A waveguide of width 3 with two bulges

x | 0 | 2 | 3 | 9 | 13 | 15 | 19 | 21 | 23 | 24 | 27 | 31
ceiling | 3 | 3 | 0 | −1 | 2 | 1 | 2 | 4 | 3 | 3 | 0 | 1
floor | 0 | −2 | −3 | −2 | −1 | −2 | −2 | −2 | −3 | −3 | −3 | −2

Two hard walls run straight between these heights, and level beyond them. Bound the eigenvalues λₙ of −∇² below the continuum.

Bounds are rounded outwards (lower ones down, upper ones up), and all levels with the potential V are rounded down. Gaps and percentages come from the printed numbers, and those over 300% keep two significant digits.

The continuum's edge is π²/9 = 1.096623. A cross-section of width w costs at least V = π²/w², so the lowest level of −f″ + Vf is a lower bound. Trial states f(x) times the local transverse ground state instead see W = V + (π²(a² + ab + b²)/3 + (a − b)²/4)/w², where a and b are the floor's and ceiling's slopes. So every level of −f″ + Wf is an upper bound (Born–Huang).

x | w | a, b | Ww²
0 to 2 | 3 to 5 | −1, 0 | 4π²/3 + 1/4 = 13.41
2 to 3 | 5 to 3 | −1, −3 | 16π²/3 + 1 = 53.64
3 to 9 | 3 to 1 | 1/6, −1/6 | 109π²/108 + 1/36 = 9.989
9 to 13 | 1 to 3 | 1/4, 3/4 | 61π²/48 + 1/16 = 12.61
13 to 15 | 3 | −1/2, −1/2 | 5π²/4 = 12.34
15 to 19 | 3 to 4 | 0, 1/4 | 49π²/48 + 1/64 = 10.09
19 to 21 | 4 to 6 | 0, 1 | 4π²/3 + 1/4 = 13.41
21 to 23 | 6 | −1/2, −1/2 | 5π²/4 = 12.34
23 to 24 | 6 | 0, 0 | π² = 9.870
24 to 27 | 6 to 3 | 0, −1 | 4π²/3 + 1/4 = 13.41
27 to 31 | 3 | 1/4, 1/4 | 17π²/16 = 10.49

At the energy edge − κ², the solution that decays on the left starts with f′/f = κ. By Sturm, a level lies lower exactly if f has a node or ends with f′/f < −κ. In unit steps, integrate with each step's least V at κ = 0.85, and with its largest W at κ = 0.75. The integration carries unrounded values.

to x | w there | least V | f′/f | largest W | f′/f
1 | 4 | 0.617 | 0.601 | 1.490 | 0.942
2 | 5 | 0.395 | 0.389 | 0.838 | 0.656
3 | 3 | 0.395 | 0.296 | 5.960 | 2.305
4 | 8/3 | 1.097 | 0.712 | 1.405 | 1.064
5 | 7/3 | 1.388 | 0.962 | 1.835 | 1.132
6 | 2 | 1.813 | 1.176 | 2.497 | 1.383
7 | 5/3 | 2.467 | 1.430 | 3.596 | 1.737
8 | 4/3 | 3.553 | 1.772 | 5.619 | 2.248
9 | 1 | 5.552 | 2.269 | 9.989 | 3.073
10 | 3/2 | 4.386 | 2.008 | 12.605 | 3.474
11 | 2 | 2.467 | 1.473 | 5.602 | 2.262
12 | 5/2 | 1.579 | 1.134 | 3.151 | 1.639
13 | 3 | 1.097 | 0.896 | 2.017 | 1.250
14 | 3 | 1.097 | 0.858 | 1.371 | 0.961
15 | 3 | 1.097 | 0.851 | 1.371 | 0.922
16 | 13/4 | 0.934 | 0.770 | 1.121 | 0.797
17 | 7/2 | 0.806 | 0.686 | 0.955 | 0.686
18 | 15/4 | 0.702 | 0.606 | 0.824 | 0.584
19 | 4 | 0.617 | 0.532 | 0.718 | 0.488
20 | 5 | 0.395 | 0.362 | 0.838 | 0.530
21 | 6 | 0.274 | 0.188 | 0.536 | 0.348
22 | 6 | 0.274 | 0.071 | 0.343 | 0.104
23 | 6 | 0.274 | −0.031 | 0.343 | −0.090
24 | 6 | 0.274 | −0.138 | 0.274 | −0.417
25 | 5 | 0.274 | −0.282 | 0.536 | −0.710
26 | 4 | 0.395 | −0.363 | 0.838 | −1.223
27 | 3 | 0.617 | −0.209 | 1.490 | −8.2
28 | 3 | 1.097 | 0.456 | 1.165 | node
29 | 3 | 1.097 | 0.761 | 1.165 | –
30 | 3 | 1.097 | 0.833 | 1.165 | –
31 | 3 | 1.097 | 0.847 | 1.165 | –

The first ends above −0.85 with no node, so no level is below 0.3741. The second has a node, so λ₁ ≤ 0.5342. These and finer steps give these levels, where with V only the first is a bound:

step | levels with V | with W
1 | 0.3847, 0.6636, 0.7661, 0.9529 | 0.5313, 0.9232
1/4 | 0.4029, 0.7093, 0.8584, 0.9953 | 0.4971, 0.8513
1/32 | 0.4092, 0.7244, 0.8926, 1.0087 | 0.4889, 0.8322

Cutting off a lead 1.5 widths down with a Robin wall of coefficient κ leaves a tail that costs at least its threshold minus κ². So λₙ is at least the smaller of that and the cut region's n-th level, which finite elements bound by Lehmann–Goerisch. The same functions, with tails that decay at the rate κ, give upper bounds. Binding is the edge minus the upper bound.

n | κ | lower | upper | binding/edge | gap/binding
1 | 0.7995 | 0.457271 | 0.457272 | 58.3% | 0.00016%
2 | 0.5597 | 0.783287 | 0.783289 | 28.6% | 0.00064%
3 | 0.256 | 1.03101 | 1.03102 | 5.98% | 0.015%

Neumann cuts at x = 0 and 31 leave level 4 at or above 1.187, so exactly three levels lie below the edge. Of the binding energies of the first three, in steps of 1/32, V gives 108%, 119% and 310%, and W gives 95%, 84% and nothing. The stepped V also has one spurious level.